Temple's bound by hand for the lowest S level of charges −2, −3, +10 with masses 4, 1, 36

Particles 1, 2 and 3 have charges −2, −3, +10 and masses 4, 1, 36, and move in continuous space. With ħ = 1,
H = p₁²/8 + p₂²/2 + p₃²/72 − 20/r₁ − 30/r₂ + 6/r₁₂,
where r₁ and r₂ are measured from particle 3 and p₃ = −p₁ − p₂.
The S sector has L = 0 and even parity. Its continuum starts at E∞ = −720, the 1s energy of the pair (1, 3), whose reduced mass is 3.6. Enclose its lowest level E₁ with a single exponential, relative to the binding energy B = E∞ − E₁.

Bounds are rounded outwards (lower ones down, upper ones up). Gaps and the final percentages come from the printed numbers.

Removing the recoil. Particle 3's kinetic energy and a share of particle 1's attraction form a hydrogenic problem, so p₃²/72 − 2/r₁ ≥ −36 × 2²/2. That leaves an atom with a fixed centre:
H ≥ H′ = p₁²/8 + p₂²/2 − 18/r₁ − 30/r₂ + 6/r₁₂ − 72

The next level. Removing the positive term 6/r₁₂ lowers the first levels to −1170 (1s1s) and −832.5 (1s2s), so, rounding down, E₂ ≥ −833. With no level in between, (H − E₁)(H + 833) ≥ 0, which is Temple's E₁ ≥ ⟨H⟩ − σ²/(−833 − ⟨H⟩) for a state with ⟨H⟩ < −833 and variance σ².

An uncorrelated function. Take φ = exp(−71.5r₁ − 26.5r₂), with θᵢ the angle at particle i:
Hφ/φ ≈ −1070.913 − 5/(36r₁) − 199/(72r₂) + 6/r₁₂ − 52.6319 cos θ₃.
Here ⟨1/r₁⟩ = 71.5, ⟨1/r₂⟩ = 26.5, ⟨1/r₁₂⟩ ≈ 23.1486 and ⟨cos θ₃⟩ = 0, so ⟨H⟩ ≈ −1070.913 − 9.931 − 73.243 + 138.892 = −1015.195, which rounds up to −1015.19. Also ⟨1/r₁₂²⟩ ≈ 953.427, ⟨1/r₁²⟩ = 10224.5, ⟨1/(r₁r₁₂)⟩ ≈ 1756.20, ⟨1/r₂²⟩ = 1404.5, ⟨1/(r₂r₁₂)⟩ ≈ 886.167, ⟨cos² θ₃⟩ = 1/3 and ⟨cos θ₃/r₁₂⟩ ≈ 3.81439. The covariances of 1/r₁, 1/r₂, 1/r₁₂ and cos θ₃ are
[5110, 0, 101, 0; 0, 702, 273, 0; 101, 273, 418, 3.81; 0, 0, 3.81, 0.333].
Weighted by the coefficients in Hφ/φ, the diagonal gives 99 + 5363 + 15048 + 922 and the cross terms −11629, so σ² ≈ 9800. Subtracting 9800/182.19 gives −1069.0 ≤ E₁ ≤ −1015.19.

A correlated function. Take φ = exp(−72r₁ − 28.5r₂ + 2.75r₁₂):
Hφ/φ ≈ −1142.133 − 17/(24r₂) + 2.5625/r₁₂ + 49.5 cos θ₁ + 78.375 cos θ₂ − 57 cos θ₃.
Here ⟨1/r₂⟩ ≈ 26.083, ⟨1/r₁₂⟩ ≈ 22.295, ⟨cos θ₁⟩ ≈ 0.34784, ⟨cos θ₂⟩ ≈ 0.87876 and ⟨cos θ₃⟩ ≈ −0.033564, so ⟨H⟩ ≈ −1142.133 − 18.475 + 57.131 + 17.218 + 68.873 + 1.913 = −1015.473, which rounds up to −1015.47. The covariances of 1/r₂, 1/r₁₂, cos θ₁, cos θ₂ and cos θ₃ are
[697.3, 262.3, 3.643, −3.080, 0.1176; 262.3, 379.0, −0.8201, −2.072, 3.643; 3.643, −0.8201, 0.2950, −0.02877, −0.2614; −3.080, −2.072, −0.02877, 0.05716, −0.04278; 0.1176, 3.643, −0.2614, −0.04278, 0.3309].
Weighted by the coefficients in Hφ/φ, the diagonal gives 350 + 2489 + 723 + 351 + 1075 and the cross terms −1327, so σ² ≈ 3661. Subtracting 3661/182.47 gives −1035.54 ≤ E₁ ≤ −1015.47.

For scale, a separate calculation with 91 Hylleraas terms gives −1017.6195 ≤ E₁ ≤ −1017.6170, whose upper end gives B ≈ 298. These are several choices of exp(−αr₁ − βr₂ + γr₁₂), some tuned on a coarse grid:
choice | α, β, γ | E₁ ≤ | σ² | E₁ ≥ | gap/B
hydrogenic | 72, 29.1891…, 0 | −1007.64 | 15480 | −1096.3 | 0.30
tuned for ⟨H⟩ at γ = 0 | 71, 25, 0 | −1016.37 | 11070 | −1076.8 | 0.20
tuned for Temple at γ = 0 | 71.5, 26.5, 0 | −1015.19 | 9800 | −1069.0 | 0.18
tuned for ⟨H⟩ | 71, 26, 1.1 | −1016.67 | 6715 | −1053.24 | 0.12
tuned for Temple | 72, 28.5, 2.75 | −1015.47 | 3661 | −1035.54 | 0.067
exact cusps | 72, 29.1891…, 4.8 | −1013.46 | 6986 | −1052.18 | 0.13

One more term, ψ = (1 + t f) exp(−72r₁ − 28.5r₂ + 2.75r₁₂), with t chosen for the lower bound:
f | t | E₁ ≤ | σ² | E₁ ≥ | gap/B
r₁₂² | −10 | −1013.908 | 3311 | −1032.22 | 0.061
r₁r₂ cos θ₃ | 42 | −1016.71 | 1660 | −1025.75 | 0.030
(r₁ − r₂)² | 3.9 | −1015.78 | 3490 | −1034.88 | 0.064
r₂² | 17 | −1015.53 | 3280 | −1033.50 | 0.060
The table leaves out f = r₁₂, r₁r₂, r₁, r₂ and (r₁₂ − r₂), each of which removes under 3% of the lower bound's error. For f = r₁r₂ cos θ₃, in Lehmann's form, E₁ ≥ −833 + ‖(H + 833)ψ‖²/⟨ψ|H + 833|ψ⟩ ≈ −833 − (36958 − 75.281t + 0.85125t²)/(182.47 + 0.047600t − 7.6046e-4t²), which at t = 42 is at least −1025.75.

Measured from −1017.6170, that function's upper bound is 0.30% of B higher and its lower bound 2.7% lower, against 51% without repulsion.